A spin glass with local fields on the square bilayer, repeating every 18 sites

The infinite square bilayer consists of the integer points (x, y, z) with z = 0 or 1, with metric R² = x² + y² + z². Spins σ = ±1 have H = −Σ J σσ′ − Σ η σ, with bonds on the pairs at R² = 1. The couplings have periods (3,0,0) and (0,3,0). A cell's sites are a (0,0,0), b (1,0,0), c (2,0,0), d (0,1,0), e (1,1,0), f (2,1,0), g (0,2,0), h (1,2,0), i (2,2,0), j (0,0,1), k (1,0,1), l (2,0,1), m (0,1,1), n (1,1,1), o (2,1,1), p (0,2,1), q (1,2,1), r (2,2,1). Two letters name a bond, which may cross into the next cell. Unless listed, J = 1 and η = 0.

Sample 1: J = −1 on ab, ac, df, gi, lr; η = −1 on d, r; η = 1 on o, p; η = −2 on n; η = 2 on k, l.
Sample 2: J = −1 on ab, aj, fo, hq, kq, mo, mp, pr; η = 1 on q; η = −2 on a; η = 2 on d, m, o.
Sample 3: J = −1 on bk, gh, gi, hq, lo, pq; η = 1 on a, i; η = −2 on g, k; η = 2 on c.
Sample 4: J = −1 on ag, ci, hq, nq; η = −1 on d, g, p; η = 1 on r; η = −2 on f, q; η = 2 on i, j.

Bound each sample's ground-state energy per cell, E₀, over all configurations of the infinite lattice.

Per cell, E = −S + 2W, where S is the sum of the strengths |J| and |η|, and W is that sum over the broken (positive) terms. A loop with a negative product of J, or a path [a…b] with a negative product of J and its two end fields, must break one of these terms. If such loops and paths are weighted so that those through each term add to at most its strength, their total weight is at most W. Those tried here repeat no letter, paths have at most 6 terms, and loops must close in the infinite lattice.

Sample 1 has S = 55. Its shortest candidates have 3 terms ([kn], [no], [or], [pr]), and the best weights give W ≥ 3. Breaking kn, pr, o in every cell (a single letter is a field) would pay for these, but gives abed no break. Allowing up to 4, 5 terms (27, 81 candidates) gives 8, 9.
The certificate puts weight 1 on [kn], [or], abhg, aclj, dfom, girp, klrq, [nqp], [debk]. So E₀ ≥ −55 + 2·9 = −37.
Setting σ = +1 on the whole cell breaks ab, ac, df, gi, lr, d, n, r, so W = 9 and E₀ = −37. The shortest loops and paths proved 33% of W. A ground state can break terms with spare strength only at zero density, and here these are ad, bc, cf, ci, dg, ef, eh, en, fi, hi, hq, jk, jm, jp, lo, mn, mp, no, l.

Sample 2 has S = 54. Its shortest candidates have 3 terms ([ad], [mo]), and the best weights give W ≥ 2. Breaking ad, mo in every cell would pay for these, but gives agpj no break. Allowing up to 4 terms (26 candidates) gives 9.
The certificate puts weight 1 on [ad], [mo], abhg, aclj, ehqn, girp, klrq, [dfo], [mpq]. So E₀ ≥ −54 + 2·9 = −36.
Setting σ = −1 only on a breaks ac, ad, ag, fo, hq, kq, mo, mp, pr, so W = 9 and E₀ = −36. The shortest loops and paths proved 22% of W. Strength is spare on bc, be, bk, cf, ci, de, dg, dm, ef, fi, hi, jk, jm, jp, kn, lo, mn, no, or, a.

Sample 3 has S = 53. Its shortest candidate has 3 terms ([ag]), and the best weights give W ≥ 1. Breaking ag in every cell would pay for it, but gives abkj no break. Allowing up to 4, 5, 6 terms (22, 42, 221 candidates) gives 8, 8, 9.
The certificate puts weight 1 on benk, dehg, hirq, jlom, mnqp, [ajk], [cag], [clk], figpro. So E₀ ≥ −53 + 2·9 = −35.
Setting σ = −1 only on g, k, q breaks ag, dg, gp, jk, kl, kn, lo, nq, qr, so W = 9 and E₀ = −35. The shortest loops and paths proved 11% of W. Strength is spare on ab, ad, bc, bh, cf, ci, df, dm, ef, jp, kq, lr, no, g, i.

Sample 4 has S = 57. Its shortest candidates have 3 terms ([fi], [gi], [jp], [pr], [qr]), and the best weights give W ≥ 4. Breaking fi, gi, qr, p in every cell would pay for these, but gives agpj no break. Allowing up to 4 terms (34 candidates) gives 9.
The certificate puts weight 1 on [fi], agpj, bcih, mnqp, [dmj], [for], [ghq], [irp], [jkq]. So E₀ ≥ −57 + 2·9 = −39.
Setting σ = −1 on the whole cell breaks ag, ci, hq, nq, i, j, r, so W = 9 and E₀ = −39. The shortest loops and paths proved 44% of W. Strength is spare on ab, ac, ad, be, bk, cf, cl, de, df, dg, ef, eh, en, gi, jl, kl, kn, lo, lr, mo, no, qr.

All this took 0.2 s, with the cell's loops and paths already listed.